When does the well (2 + r)/(1 + r)⁶ first bind in the s wave? Pointwise and averaged bounds

Take H = −∇² − g v(r) (ħ = 1, mass ½) in the continuum in three dimensions, with v(r) = (2 + r)/(1 + r)⁶. Bound states with ℓ = 0 appear at g = g₁, g₂, …. Write the radial function at zero energy as f/r, and bound g₁ by iterating from f₀ = 1. Compare the start 1 − 1/(1 + r)³, and the case of v multiplied by 1/(1 + r)².

Bounds are rounded outwards (lower ones down, upper ones up), and Temple's parameter ρ is rounded down. Errors and gaps come from the printed numbers.

Let h = Gf be the bounded solution of −h″ = v f with h(0) = 0. G has a positive kernel and eigenvalues 1/gⱼ, so g₁ lies between the extremes of f/Gf for any positive f (Collatz–Wielandt). Put fₙ₊₁ = Gfₙ and y = 1 + r.

v f₀ = 1/y⁵ + 1/y⁶
f₁ = 2/15 − 1/(12y³) − 1/(20y⁴)
f₀/f₁ has its minimum 1/(2/15) = 15/2 = 7.5 at r = ∞, and diverges at r = 0. Indeed f₀ − (15/2)f₁ = z³(5 + 3z)/8 ≥ 0, with z = 1/y.
v f₁ = 2/(15y⁵) + 2/(15y⁶) − 1/(12y⁸) − 2/(15y⁹) − 1/(20y¹⁰)
f₂ = 641/50400 − 1/(90y³) − 1/(150y⁴) + 1/(504y⁶) + 1/(420y⁷) + 1/(1440y⁸)
f₁/f₂ has its minimum (2/15)/(641/50400) = 6720/641 ≈ 10.484 at r = ∞, and has its maximum, from the slopes, (9/20)/(163/6300) = 2835/163 ≈ 17.393 at r = 0. Indeed f₁ − (6720/641)f₂ = z³(1 − z)(255 + 408z + 408z² + 248z³ + 56z⁴)/7692 ≥ 0, with z = 1/y.
v f₂ = 641/(50400y⁵) + 641/(50400y⁶) − 1/(90y⁸) − 4/(225y⁹) − 1/(150y¹⁰) + 1/(504y¹¹) + 11/(2520y¹²) + 31/(10080y¹³) + 1/(1440y¹⁴)
f₃ = 22513/20270250 − 641/(604800y³) − 641/(1008000y⁴) + 1/(3780y⁶) + 1/(3150y⁷) + 1/(10800y⁸) − 1/(45360y⁹) − 1/(25200y¹⁰) − 31/(1330560y¹¹) − 1/(224640y¹²)
f₂/f₃ has its minimum (641/50400)/(22513/20270250) = 4124835/360208 ≈ 11.451 at r = ∞, and has its maximum, from the slopes, (163/6300)/(40843/19656000) = 508560/40843 ≈ 12.452 at r = 0. Then f₄ is found in the same way, but not written out.

G is symmetric, so aᵢ₊ⱼ = ∫₀^∞ v fᵢ fⱼ dr depends only on i + j, and each aₖ/aₖ₊₁ is a Rayleigh quotient above g₁.
a₀ = 1/4 + 1/5 = 9/20 = 0.45
a₁ = 1/30 + 2/75 − 1/84 − 1/60 − 1/180 = 163/6300 ≈ 0.02587302, a₀/a₁ = 2835/163 ≈ 17.39264
a₂ = 40843/19656000 ≈ 0.002077890, a₁/a₂ = 508560/40843 ≈ 12.45158
a₃ ≈ 0.00017411214, a₂/a₃ ≈ 11.93420
a₄ ≈ 0.000014708171, a₃/a₄ ≈ 11.83778

Temple's inequality needs a number ρ ≤ g₂. Here Tr G = ∫ r v dr = 2/15 ≈ 0.13333, so g₁ ≤ a₁/a₂ ≤ 12.46 gives g₂ ≥ 1/(2/15 − 1/12.46) ≥ 18.8. With ρ = 18.8, g₁ ≥ (ρaₖ₊₁ − aₖ)/(ρaₖ₊₂ − aₖ₊₁) if the numerator is positive, and k = 0 gives about 0.0364127/0.0131913. The row for fₙ gives the extremes of fₙ₋₁/fₙ, and then Temple's lower and Rayleigh's upper bound from the unrounded moments up to a₂ₙ, each pair with its relative gap.

iterate | least ratio | greatest | gap/g₁ | Temple | Rayleigh | gap/g₁
f₁ | 7.5 | none | open | 2.7 | 12.46 | 83%
f₂ | 10.4 | 17.4 | 59% | 11.67 | 11.838 | 1.4%
f₃ | 11.45 | 12.46 | 8.6% | 11.8049 | 11.8127 | 0.066%
f₄ | 11.721 | 11.94 | 1.9% | 11.81096 | 11.811372 | 0.0035%

A validated node count gives 11.8113007 < g₁ < 11.8113008, and g₂ ≈ 51.38. Measured from the middle of that interval, the last step divided the least ratio's error by 4.0 and Rayleigh's by 20. Knowing g₂ ≥ 51.3 would raise Temple's bound at f₂ to 11.8088, and cut its error from 1.2% to 0.021%.

Starting instead from f₀ = 1 − 1/(1 + r)³:
v f₀ = 1/y⁵ + 1/y⁶ − 1/y⁸ − 1/y⁹
f₁ = 11/120 − 1/(12y³) − 1/(20y⁴) + 1/(42y⁶) + 1/(56y⁷)
f₀/f₁ has an interior minimum just above 10.9 at r ≈ 6.9, and has its maximum, from the slopes, 3/(51/280) = 280/17 ≈ 16.471 at r = 0.
v f₁ = 11/(120y⁵) + 11/(120y⁶) − 1/(12y⁸) − 2/(15y⁹) − 1/(20y¹⁰) + 1/(42y¹¹) + 1/(24y¹²) + 1/(56y¹³)
f₂ = 1651/207900 − 11/(1440y³) − 11/(2400y⁴) + 1/(504y⁶) + 1/(420y⁷) + 1/(1440y⁸) − 1/(3780y⁹) − 1/(2640y¹⁰) − 1/(7392y¹¹)
f₁/f₂ has its minimum (11/120)/(1651/207900) = 38115/3302 ≈ 11.543 at r = ∞, and has its maximum, from the slopes, (51/280)/(4097/277200) = 2970/241 ≈ 12.324 at r = 0. Indeed f₁ − (38115/3302)f₂ = z³(1 − z)(10745 + 17192z + 17192z² + 19204z³ − 2156z⁴ − 19943z⁵ − 13167z⁶ − 3465z⁷)/2218944 ≥ 0, with z = 1/y.
a₀ = 1/4 + 1/5 − 2/7 − 1/4 + 1/10 + 1/11 = 81/770 ≈ 0.1051948
a₁ = 127559/14414400 ≈ 0.008849414, a₀/a₁ = 1516320/127559 ≈ 11.88721
a₂ ≈ 0.0007482143, a₁/a₂ ≈ 11.82738
So a₁/a₂ gives g₁ ≤ 11.828, an error of 0.14% instead of 5.5%, and f₁/f₂ lies between 11.54 and 12.33, a gap of 6.7% instead of 59%.

For v multiplied by 1/(1 + r)², from f₀ = 1:
v f₀ = 1/y⁷ + 1/y⁸
f₁ = 2/35 − 1/(30y⁵) − 1/(42y⁶)
f₀/f₁ has its minimum 1/(2/35) = 35/2 = 17.5 at r = ∞, and diverges at r = 0. Indeed f₀ − (35/2)f₁ = z⁵(7 + 5z)/12 ≥ 0, with z = 1/y.
v f₁ = 2/(35y⁷) + 2/(35y⁸) − 1/(30y¹²) − 2/(35y¹³) − 1/(42y¹⁴)
f₂ = 29977/12612600 − 1/(525y⁵) − 1/(735y⁶) + 1/(3300y¹⁰) + 1/(2310y¹¹) + 1/(6552y¹²)
f₁/f₂ has its minimum (2/35)/(29977/12612600) = 720720/29977 ≈ 24.042 at r = ∞, and has its maximum, from the slopes, (13/42)/(113/14014) = 13013/339 ≈ 38.386 at r = 0. Indeed f₁ − (720720/29977)f₂ = z⁵(1 − z)(11207 + 19212z + 19212z² + 19212z³ + 19212z⁴ + 12660z⁵ + 3300z⁶)/899310 ≥ 0, with z = 1/y.
a₀ = 1/6 + 1/7 = 13/42 ≈ 0.3095238
a₁ = 1/105 + 2/245 − 1/330 − 1/210 − 1/546 = 113/14014 ≈ 0.008063365, a₀/a₁ = 13013/339 ≈ 38.38643
a₂ ≈ 0.00028852606, a₁/a₂ = 38955168/1393907 ≈ 27.94675
a₃ ≈ 0.000010723617, a₂/a₃ ≈ 26.90567
a₄ ≈ 4.0129494×10⁻⁷, a₃/a₄ ≈ 26.72253
Tr G = 2/35 ≈ 0.057143 and g₁ ≤ a₁/a₂ ≤ 27.95 allow ρ = 46.8. Temple's quotient at f₂ is about 0.000213339/(8.05699×10⁻⁶), so the moments give 26.47 ≤ g₁ ≤ 26.723, while f₁/f₂ lies between 24.0 and 38.4. These gaps are 0.95% and 54% of the node count's g₁ ≈ 26.68.